Which of P, Q, G, T1 and T2 are needed: 8 electrons in 8 orbitals of the anion C=C=CC(=C)[NH-] with its C3–C4 bond stretched to 2.40 Å

The anion C₅H₆N⁻ (SMILES C=C=CC(=C)[NH-], with its heavy atoms numbered from the left), with its C3–C4 bond stretched from 1.48 to 2.40 Å. Its heavy atoms lie in the xy plane. Bond lengths in Å: C1–C2, C2–C3 1.30; N–H12 1.03. We keep 8 electrons in 8 localized RHF/6-31G* orbitals, and freeze the other 36. Filled in the mean field: 1 = σ(N–H12), 2 = σ(C3–C4), 3 = π(C1–C2), 4 = πz(C2–C3). Empty: 5 = πz*(C2–C3), 6 = π*(C1–C2), 7 = σ*(C3–C4), 8 = σ*(N–H12).

H = Σ h_pq E_pq + ½ Σ (pq|rs)(E_pq E_rs − δ_qr E_ps), where E_pq = a_p†a_q + b_p†b_q, and a and b annihilate up and down electrons. Our bounds are for this finite model, defined by these rounded integrals, with h_pq = h_qp, (pq|rs) = (qp|rs) = (rs|pq) and all others zero. Repulsion integrals under 12 were replaced by their mean field. All energies are in millihartree.
h11 = −2168, h22 = −2244, h33 = −1946, h44 = −2249, h55 = −1971, h66 = −1781, h77 = −1686, h88 = −1205, h12 = 17, h13 = −4, h17 = 7, h18 = −119, h23 = −124, h26 = −1, h27 = −182, h28 = −18, h36 = 243, h37 = −33, h45 = −10, h67 = −20, h68 = 7, h78 = −83
(11|11) = 719, (11|22) = 193, (11|33) = 113, (11|44) = 131, (11|55) = 133, (11|66) = 118, (11|77) = 296, (11|88) = 659, (22|22) = 500, (22|33) = 209, (22|44) = 347, (22|55) = 377, (22|66) = 265, (22|77) = 408, (22|88) = 186, (33|33) = 456, (33|44) = 316, (33|55) = 328, (33|66) = 449, (33|77) = 172, (33|88) = 112, (44|44) = 464, (44|55) = 473, (44|66) = 384, (44|77) = 251, (44|88) = 130, (55|55) = 510, (55|66) = 403, (55|77) = 268, (55|88) = 131, (66|66) = 502, (66|77) = 201, (66|88) = 117, (77|77) = 513, (77|88) = 275, (88|88) = 659
(17|17) = 25, (18|18) = 165, (24|24) = 18, (25|25) = 28, (26|26) = 26, (27|27) = 111, (36|36) = 120, (45|45) = 134, (56|56) = 13
(11|12) = 24, (11|17) = −80, (11|18) = 41, (11|27) = −53, (11|28) = −23, (11|37) = 20, (11|78) = −35, (22|12) = −12, (22|17) = 29, (22|18) = 24, (22|26) = 59, (22|27) = 64, (22|28) = 25, (22|36) = −51, (22|37) = 20, (22|45) = −86, (22|67) = 41, (22|78) = 15, (33|23) = 18, (33|26) = −38, (33|27) = 31, (33|36) = 23, (33|37) = −34, (33|45) = 81, (33|67) = −17, (44|17) = 13, (44|18) = 15, (44|23) = 26, (44|27) = 81, (44|28) = 19, (44|36) = −82, (44|67) = 21, (44|78) = 12, (55|17) = 14, (55|18) = 15, (55|23) = 25, (55|27) = 95, (55|28) = 22, (55|36) = −84, (55|67) = 26, (55|78) = 14, (66|18) = 13, (66|23) = 29, (66|26) = −39, (66|27) = 53, (66|28) = 13, (66|36) = −36, (66|37) = −27, (66|45) = 85, (77|12) = −24, (77|17) = 37, (77|18) = 48, (77|23) = −20, (77|26) = 41, (77|27) = −65, (77|36) = −30, (77|37) = 40, (77|45) = −54, (77|67) = 20, (88|12) = 24, (88|17) = −73, (88|18) = 15, (88|27) = −45, (88|28) = −24, (88|37) = 17, (88|78) = −31
(12|27) = 12, (18|28) = 13, (18|78) = −33, (23|27) = 13, (23|36) = −18, (23|45) = 13, (24|25) = −20, (25|57) = 15, (26|27) = 15, (26|45) = −40, (26|67) = 12, (27|28) = 14, (27|36) = −13, (27|37) = −16, (27|45) = −33, (27|67) = 20, (36|37) = −15, (36|45) = −24, (36|67) = −16, (45|67) = −19

We want the energy E of the lowest singlet to within 5. In which order should the standard conditions be added, and which make others redundant? The variational 2-RDM (two-electron reduced density matrix) lower bound, or bootstrap, is a semidefinite program. Its unknowns are the one- and two-body moments (expectation values), and it minimizes ⟨H⟩ under conditions that the true state meets. The moments that it finds, the minimizer, need not be those of any state. They can be taken real, and averaged over spin rotations and the changes of orbitals' signs that leave H unchanged. They obey the sum rules ⟨N⟩ = 8, ⟨E_pq N⟩ = 8⟨E_pq⟩ and ⟨S²⟩ = 0, with ⟨b_p†a_q S₊⟩ = 0 since S₊ = Σ a_p†b_p annihilates a singlet. The usual conditions are ⟨O†O⟩ ≥ 0 for every O that removes two electrons (the P condition), adds two (Q) or moves one (G), and each splits into a singlet and a triplet block by the spin of O. We start with Q alone. We leave aside doublet T2, which is by far the largest block. At each step we try several further conditions, and keep the cheapest that meets the target, or else the cheapest that gains at least nine tenths as much as the best.

For orbital 1, say, α1 = a1†a1, β1 = b1†b1, α1′ = 1 − α1, n1 = E11, m1 = 2 − n1, S1 is its spin, and z1, s1 and d1 project on zero, single and double occupation. A configuration lists the number of electrons in each orbital. The upper bound comes from a truncated configuration-interaction (CI) trial state, here multireference CISD (up to two electrons moved from 22220000 or 22202000), at −9954.780. Its main configurations, with their weights rounded down, are 22220000 92.1%, 22202000 2.3%, 22020200 1.8%, 20220020 1.3%, 02220002 0.71%, 21211100 0.30%. We build several such states with the help of full CI, which is affordable here, and pick one with a small error. Full CI also guides the search, by showing how much is left to gain. Numbers are computed in floating point unless they are called proved. Proved bounds are rounded outwards. Unproved energies and gains can be off by 1 in their last digit, as we round them so that they add up. Working uses the printed numbers, an expectation value given without working uses the unrounded moments, and a 0 may be a small number rounded.

Step 1. Q alone gives −14786.923, which leaves a gap of 4832.143. We show a few of the moments, rounded, in units of 10⁻³. We mostly pick ones that differ a lot from the trial state's, or that a test below depends on.
moment | meaning | trial state | minimizer
d8 | σ*(N–H12) doubly occupied | 8 | −2875
n8 | electrons in σ*(N–H12) | 16 | −1879
m1n8 | holes in σ(N–H12) times electrons in σ*(N–H12) | 30 | 77
n6n8 | electrons in π*(C1–C2) times electrons in σ*(N–H12) | 0 | 12467
S6·S8 | spin correlation of π*(C1–C2) and σ*(N–H12) | 0 | −2470
E63 | an electron from π(C1–C2) to π*(C1–C2) | −30 | 1293
E76 | an electron from π*(C1–C2) to σ*(C3–C4) | −5 | −557
Against the trial state, the minimizer changes the terms of H that move no electrons by −3861.94. Among the others, it saves most on moving an electron from π(C1–C2) to π*(C1–C2) (−671.03).

To find the numbered tests, we scan thousands of simple inequalities at the minimizer, and pick a few that it breaks, favouring short ones with a large estimated gain.

(1) An orbital that is empty or doubly occupied acts as a spin ½ (Anderson's pseudospin), which adding a pair flips. W = ¼[(n1 − 1)(n8 − 1) + (E18² + E81²)] is a product of the pseudospins of σ(N–H12) and σ*(N–H12). It is ¼ or −¾ if neither is singly occupied, and otherwise 0. So W ≥ −¾(1 − s8).
⟨¾(1 − s8) + W⟩ = ⟨½ + ¼ m1 − ½ n8 + (3/2) d8 − ¼ m1n8 + ½ E81²⟩ = 500 + ¼(41) − ½(−1879) + (3/2)(−2875) − ¼(77) + ½(0) = −2882, which is impossible. The trial state gives 416.

(2) This tests a diagonal element of G on σ*(N–H12), with u = α8.
⟨u†u⟩ = ⟨α8⟩ = −940, which is impossible. The trial state gives 8.1.

Erdahl's T1 condition is ⟨O†O + OO†⟩ ≥ 0 for any sum O of products of three annihilators. The three-body terms cancel. T2 is like T1, but for products of a creator followed by two annihilators. Doublet or quartet limits O to that spin.
A condition's cost is its number of Lagrange multipliers: one for an equation or inequality, and r(r + 1)/2 for each spin block with r rows, which makes 6304 for P, Q and G. Its least eigenvalue is that of its matrix at the current minimizer, in the moments' units, with a row for each distinct product of operators. Its gain is the rise in the bound when we add it and solve again.
condition | cost | least eigenvalue | gain
singlet P | 666 | −2996 | 3419.825
triplet P | 406 | −999 | 2771.805
singlet G | 2080 | −11976 | 4793.930
triplet G | 2080 | −5989 | 3595.964
doublet T1 | 14196 | −2997 | 4455.485
quartet T1 | 1596 | −1000 | 2718.628
quartet T2 | 25200 | −5993 | 4271.286
We keep singlet G, and the gap falls to 38.213.

Step 2.
moment | meaning | trial state | minimizer
n7 | electrons in σ*(C3–C4) | 38 | 101
z1 | σ(N–H12) empty | 8 | 23
z4 | πz(C2–C3) empty | 25 | 45
S4·S5 | spin correlation of πz(C2–C3) and πz*(C2–C3) | −4 | −28
E81² | a pair from σ(N–H12) to σ*(N–H12) | −167 | −288
With K = n5 + n6 + n7 + n8 electrons excited, ⟨K(K − 1)⟩/⟨K⟩ would be 1 for double excitations alone. It is 1.06 in the trial state and 2.98 in the minimizer, whose excitations come in larger bunches.

(3) This tests a diagonal element of T2 on πz(C2–C3) and πz*(C2–C3), with u = b4†a4a5, writing (u,v) for ⟨u†v + vu†⟩.
(u,u) = ⟨α4β4′α5 + α4′β4α5′⟩ = ⟨α4′ − α4′β4′ − α4′α5 + β4′α5⟩ = 36 − 45 − 36 + 17 = −28, which is impossible. The trial state gives 0.

(4) W = 2 S1·S8 + S1·S7 vanishes unless σ(N–H12) has an unpaired electron. If only orbital 8 has one too, W ≥ −3/2, and if only 7 has, W ≥ −¾. If both have, W is ¾ in the quartet and −¾ ± ½√3 in the doublets. So, rounding down, W ≥ −(13/8) s1.
⟨(13/8) s1 + 2 S1·S8 + S1·S7⟩ = (13/8)(−15) + 2(−9) + (−7) ≈ −49, which is impossible. The trial state gives 0.4.

condition | cost | least eigenvalue | gain
singlet P | 666 | −71 | 14.517
triplet P | 406 | −8.4 | 5.407
triplet G | 2080 | −36 | 22.522
doublet T1 | 14196 | −75 | 29.175
quartet T1 | 1596 | −16 | 9.720
quartet T2 | 25200 | −58 | 30.717
We keep doublet T1, and the gap falls to 9.038.

Step 3. The unit is now 10⁻⁴.
moment | meaning | trial state | minimizer
d8 | σ*(N–H12) doubly occupied | 76 | 43
n7 | electrons in σ*(C3–C4) | 383 | 604
z1 | σ(N–H12) empty | 75 | 107
n6n7 | electrons in π*(C1–C2) times electrons in σ*(C3–C4) | 27 | 295
E81² | a pair from σ(N–H12) to σ*(N–H12) | −1671 | −2007
⟨K(K − 1)⟩/⟨K⟩ is 1.65, against 1.06 in the trial state.

(5) This tests the amplitude for moving a pair from σ(N–H12) to σ*(N–H12) with the P operators u = a8b8 and v = a1b1.
⟨u†u⟩ = ⟨α8β8⟩ = 43
⟨v†v⟩ = ⟨α1β1⟩ = ⟨1 − α1′ − β1′ + α1′β1′⟩ = 10000 − 108 − 108 + 107 = 9891
⟨u†v⟩ = ⟨a8†b8†b1a1⟩ = −1003
For O = 10u + v, ⟨O†O⟩ = 100(43) + 9891 + 20(−1003) = −5869, which is impossible. The trial state gives 803.

(6) The spin of σ*(N–H12) can couple to σ(N–H12) only while that holds one electron, and S1·S8 is −¾ in a singlet and ¼ in a triplet. So S1·S8 ≥ −¾ s1.
⟨¾ s1 + S1·S8⟩ = ¾(2) + (−34) = −32.5, which is impossible. The trial state gives 1.8.

condition | cost | least eigenvalue | gain
singlet P | 666 | −76 | 2.943
triplet P | 406 | −20 | 0.692
triplet G | 2080 | −48 | 3.140
quartet T1 | 1596 | −33 | 1.102
quartet T2 | 25200 | −40 | 2.362
We keep singlet P, and the gap falls to 6.095.

Step 4.
moment | meaning | trial state | minimizer
d8 | σ*(N–H12) doubly occupied | 76 | 88
m1n7 | holes in σ(N–H12) times electrons in σ*(C3–C4) | 6 | 110
m2m3 | holes in σ(C3–C4) times holes in π(C1–C2) | 22 | 243
n6n7 | electrons in π*(C1–C2) times electrons in σ*(C3–C4) | 27 | 222
E63² | a pair from π(C1–C2) to π*(C1–C2) | −2649 | −2958
Against the trial state, the minimizer changes the terms of H that move no electrons by +15.53. Among the others, it saves most on moving a pair from π(C1–C2) to π*(C1–C2) (−3.71), then a pair from σ(C3–C4) to σ*(C3–C4) (−3.11), then two electrons from σ(C3–C4) and πz(C2–C3) to πz*(C2–C3) and π*(C1–C2) (−3.09).
⟨K(K − 1)⟩/⟨K⟩ is 1.84, against 1.06 in the trial state.

(7) This tests the spins and occupations of σ(N–H12), σ*(C3–C4) and σ*(N–H12) with the T1 operators u = a1a7b8, v = a1b7a8 and w = b1a7a8.
(u,u) = ⟨α1α7β8 + α1′α7′β8′⟩ = ⟨α1′ − α1′α7 − α1′β8 + α7β8⟩ = 93 − 30 − 80 + 21 = 4
(v,v) = ⟨α1β7α8 + α1′β7′α8′⟩ = ⟨α1′ − α1′β7 − α1′α8 + β7α8⟩ = 93 − 25 − 85 + 21 = 4
(w,w) = ⟨β1α7α8 + β1′α7′α8′⟩ = ⟨β1′ − β1′α7 − β1′α8 + α7α8⟩ = 93 − 25 − 80 + 11 = −1, which is already impossible
(u,v) = ⟨−a7†b8†b7a8⟩ = −11
(u,w) = ⟨−a1†b8†b1a8⟩ = −4
(v,w) = ⟨−a1†b7†b1a7⟩ = −5
For O = u + v + w, (O,O) = 4 + 4 + (−1) + 2(−11) + 2(−4) + 2(−5) = −33, which is impossible. The trial state gives 0.

(8) This tests the spins and occupations of σ(N–H12), σ*(C3–C4) and σ*(N–H12) with the T2 operators u = b8†a7a8, v = b1†a1a7 and w = b8†a2a8.
(u,u) = ⟨α7α8β8′ + α7′α8′β8⟩ = ⟨β8 + α7α8 − α7β8 − α8β8⟩ = 93 + 11 − 21 − 88 = −5, which is already impossible
(v,v) = ⟨α1β1′α7 + α1′β1α7′⟩ = ⟨α1′ − α1′β1′ − α1′α7 + β1′α7⟩ = 93 − 89 − 30 + 25 = −1, which is already impossible
(w,w) = ⟨α2α8β8′ + α2′α8′β8⟩ = ⟨α8 − α2′α8 + α2′β8 − α8β8⟩ = 93 − 35 + 32 − 88 = 2
(u,v) = ⟨a1†b8†b1a8⟩ = 4
(u,w) = ⟨a7†a2α8 − a7†a2β8⟩ = −6 − (−4) = −2
(v,w) = 0
For O = 4u − 3v + w, (O,O) = 16(−5) + 9(−1) + 2 − 24(4) + 8(−2) − 6(0) = −199, which is impossible. The trial state gives 14.2.

condition | cost | least eigenvalue | gain
triplet P | 406 | −4.4 | 0.083
triplet G | 2080 | −19 | 0.816
quartet T1 | 1596 | −17 | 0.881
quartet T2 | 25200 | −27 | 1.152
The last addition has cut the gain of triplet P from 0.692 to 0.083. We keep quartet T2, and the gap falls to 4.943.

That meets the target. Have later blocks made earlier ones redundant? We try without each, as long as one of P, Q and G stays whole to keep the moments bounded.
without | cost saved | gap
singlet G | 2080 | 19.521
doublet T1 | 14196 | 5.568
singlet P | 666 | 6.676
quartet T2 | 25200 | 6.095
The target needs each of these.

T2′ extends T2 by letting each of its two squares add its own single annihilators, on any of the same orbitals, to O.
We are left with singlet Q, triplet Q, singlet G, doublet T1, singlet P and quartet T2, which cost 43214 and leave 4.943. For comparison, P, Q and G leave 12.217, and all nine blocks leave 4.756. Adding all of T2′ to those, at a cost of 164856, would leave 3.047.

For the conditions that we kept, the Lagrange multipliers write H as a constant plus terms with nonnegative expectation values (a sum-of-squares certificate, too long to print). Rounding them and the trial state, checking in exact arithmetic and rounding the result outwards proves −9959.723 ≤ E ≤ −9954.779.
Evaluating the certificate in the trial state shows where the remaining gap is, rounded so as to add up: 0.590 in singlet Q, 0.010 in triplet Q, 2.002 in singlet G, 0.607 in doublet T1, 0.901 in singlet P and 0.833 in quartet T2. Full CI gives −9957.538, so 2.758 of the gap is the trial state's own error.